Barta's bound for the Heisenberg model on a ring of 6

For 6 spins 1/2, H = Σ Sᵢ·Sⱼ over 6 bonds: 1–2, 1–6, 2–3, 3–4, 4–5, 5–6. Bound the lowest energy E with total Sᶻ = 0, and the step from E to the lowest energy with Sᶻ = 1.

Bounds are rounded outwards (lower ones down, upper ones up) unless marked “about”. Errors and the step's range come from the printed bounds.

Rotating the sublattice {1,3,5} by π about z (Marshall) makes every exchange element −1/2, so E ≥ min Hψ/ψ for any ψ > 0 on the 20 configurations with 3 spins down. By Lieb–Mattis the ground state has spin (3 − 3)/2 = 0, so E is its energy. If a counts antiparallel bonds, ψ = 1 has Hψ/ψ = 1.5 − a. As a is at most 6 and averages 6×2×3×3/(6×5) = 18/5, −4.5 ≤ E ≤ −2.100.

Take ψ = tᵃ with t = 1.5. Exchanging an antiparallel bond's spins adds −½t^(the change in a) to the diagonal energy. The worst configuration at each a:
a | configurations | down spins of the worst | Hψ/ψ
6 | 2 | {1,3,5} | −1.5 − ½(6t⁻²) ≥ −2.834
4 | 12 | {1,2,4} | −0.5 − ½(t² + 2 + t⁻²) ≥ −2.848
2 | 6 | {1,2,3} | 0.5 − ½(2t²) ≥ −1.750
So E ≥ −2.848. Raising t worsens the row a = 4, and lowering it a = 6. Numerically, those values of a hold 52% and 46% of the true state's weight.

For comparison, H is the sum of the stars of 2 bonds around {1,3,5}, with the minima −(2 + 2)/4, so E ≥ −3×1 = −3.

The eigenvector certifies −2.80278 ≤ E ≤ −2.80277. Barta's and Rayleigh's bounds, each optimized, with parameters counted after symmetry and errors relative to that upper end:
  tᵃ (1 parameter): −2.842 (1.4%) and −2.791 (0.42%)
  + pairs at distance 2 (2 parameters): −2.80278 (<0.001%) and −2.80277 (<0.001%)
  + all pairs (2 parameters): −2.80278 (<0.001%) and −2.80277 (<0.001%)
Rayleigh's best t is about 1.567, and at its unrounded value Barta's bound is about −2.93.

With 2 spins down, such functions give [−2.118035, −2.118033]. So by them alone the singlet–triplet gap lies between −2.118035 + 2.80277 = 0.684735 and −2.118033 + 2.80278 = 0.684747. That sector's eigenvector certifies [−2.118034, −2.118033], and the two eigenvectors narrow the difference to [0.684736, 0.684747].